Two fermions and an impurity in a one-dimensional trap

Two identical fermions A of mass 2 and an atom B of mass 3 move on a continuous line, each in a harmonic trap with ħ = ω = 1. Pairs repel by gδ(x − x′), with g(AB) = 1. E is the lowest level of even parity of the internal motion, without the centre of mass's ½.

Bounds are rounded outwards (lower ones down, upper ones up). Gaps come from the printed numbers.

In mass-scaled coordinates this is a plane oscillator, where a pair of reduced mass μ makes a δ line of strength γ = g√μ: 1√(6/5) = 1.0954 for AB. Each ordering fills a wedge of angle φ, with cos²φ = 1 × (6/5)/2² = 3/10 (56.79°) for AAB and cos²φ = (6/5) × (6/5)/3² = 4/25 (66.42°) for ABA. Free levels are 3, 5, 5, 7, 7, 7, 9, 9, …, and hard cores on all three pairs give 1 + 180°/56.79° in AAB, so 3 ≤ E ≤ 4.170.

In the free state with (1, 1) quanta along and across AA, √π V = 2 × 1.0954 × 63/100 ≈ 1.380, so first order estimates 3 + 1.380/√π = 3.779.

Weinstein weakens each line by letting it act on only n Hermite modes. With G their free resolvent, each negative eigenvalue of 1/γ + G(ε) is a level lifted above ε. Take ε = 3.18 and the mode exp(−x²/2), which leaves 2.68 for the motion across. On one line G = Γ(−1.09)/2Γ(−0.59) = −1.47475. Between lines √π G = Σⱼ C(2j, j) 4⁻ʲ cos²ʲφ/(2j + 1 − ε):
AB and the other AB: −1/2.18 − (2/25)/0.18 + (6/625)/1.82 + (4/3125)/3.82 + 0.000179/5.82 + …, so the whole series gives G = −0.50637.
On the normalized difference of the AB modes, 1/γ + G = 0.91287 − 1.47475 + 0.50637 ≈ −0.056. Of one free level under 3.18, none can stay, so E ≥ 3.18. At 3.23, 0.235 lifts zero of one, too few.

Rayleigh–Ritz with polynomials in each wedge's polar coordinates gives upper bounds. Gaps are relative to the shift from 3, about 0.527.
n | trial functions | lower | upper | gap | time
1 | hard cores | 3.18 | 4.17 | 188% | 40 ms
2 | 10 | 3.526 | 3.546 | 3.8% | 50 ms
4 | 36 | 3.5268877 | 3.5268954 | 0.0015% | 50 ms
8 | 78 | 3.52689094 | 3.52689112 | 3.4×10⁻⁵% | 60 ms
So 3.52689094 ≤ E ≤ 3.52689112.

The same methods enclose the other low levels of this symmetry.
level | free | bounds (lower at n = 8) | all cores hard
second | 5 | [5.320264, 5.320265] | 3 + 180°/56.79° ≈ 6.170 in AAB
third | 5 | [5.521477, 5.521479] | 1 + 360°/66.42° ≈ 6.420 in ABA
fourth | 7 | [7.053004, 7.053005] | 1 + 360°/56.79° ≈ 7.339 in AAB
fifth | 7 | [7.281467, 7.281468] | 5 + 180°/56.79° ≈ 8.170 in AAB
sixth | 7 | [7.508209, 7.508212] | 3 + 360°/66.42° ≈ 8.420 in ABA

Scaling all couplings:
g(AB) | lower at n = 16 | upper
0.1 | 3.0747642 | 3.0747643
0.5 | 3.3184113 | 3.3184114
2 | 3.7595611 | 3.7595612
10 | 4.0761833 | 4.0761835